27 spin-polarized electrons in a two-dimensional parabolic dot

N = 27 spin-polarized electrons have H = Σ½(pᵢ² + rᵢ²) + ΣV(rᵢⱼ) on ℝ², in oscillator units, with V = 10/r for each of 351 pair distances r. The ratio of the oscillator length to the effective Bohr radius is thus 10. E is the ground-state energy.

Bounds are rounded outwards (lower ones down, upper ones up), and the constants in the tangent and Onsager bounds in the safe direction. Gaps come from the printed numbers.

Filling shells gives 1 × 1 + 2 × 2 + 3 × 3 + 4 × 4 + 5 × 5 + 6 × 6 + 6 × 7 = 133 for V = 0, of which 132 is internal. Keeping fractions x of the internal kinetic energy and y of the trap leaves 132√(xy).

Tangent: convexity in r² gives 1/r ≥ 3/(2 × 6.6) − r²/(2 × 6.6³). Over 351 pairs that uses 27 × 10/6.6³ ≤ 0.939144 of the trap, so E ≥ 1 + 132√0.060856 + 5265/6.6, at least 831.29.

Pairs: give them 0.5 of the kinetic energy and 0.97 of the trap, as 1p²/27 + 0.97r²/54 + 10/r each. Its levels are certified to be at least 2.3428 in odd states. So E ≥ 1 + 132√(0.5 × 0.03) + 351 × 2.3428 ≥ 839.48. Giving them everything, as Hall and Post do, yields 838.69.

Onsager: centre a countercharge 27 on the centre of mass, ρ = 0, with surface density ∝ √(8.75² − ρ²). In the plane its potential is at least 20.25π(1 − ρ²/153.125)/8.75, and its self-energy is 218.7π/8.75. Spreading each electron on a sphere of radius 8.75/√81 costs at most √81/8.75. As field energy is positive, ΣV + 0.9496220 × ½Σρᵢ² ≥ 10 × (117.78279 − 27.77143) up to rounding, so E ≥ 1 + 132√0.0503780 + 900.11360, at least 930.74.

From above, average the C(7, 6) determinants of least quanta at internal frequency Ω. By relative quanta q, with 1/r in units of √(πΩ/2):
q | pairs | ⟨1/r⟩ | product
1 | 23121/256 | 1/2 | 45.158
3 | 25551/256 | 3/8 | 37.428
5 | 10197/128 | 5/16 | 24.895
7 | 6471/128 | 35/128 | 13.824
9 | 6165/256 | 63/256 | 5.926
11 | 1683/256 | 231/1024 | 1.483
The sum is 128.714, so the energy is 1 + 66(Ω + 1/Ω) + 1613.191√Ω, and Ω = 0.18 gives E ≤ 1063.97.

Relative to the shift 1063.97 − 133, the gaps are 25% for the tangent, 24% for pairs and 14% for Onsager, so 930.74 ≤ E ≤ 1063.97.

For other N:
N | free | tangent point | tangent bound | radius | Onsager | Ω | upper
13 | 45 | 5.2 | 238.08 | 6.9 | 241.03 | 0.22 | 295.27
26 | 126 | 6.5 | 779.84 | 8.65 | 869.26 | 0.19 | 996.81
28 | 140 | 6.65 | 884.04 | 8.85 | 993.92 | 0.18 | 1132.64
54 | 375 | 8.25 | 2676.02 | 10.95 | 3203.82 | 0.16 | 3511.18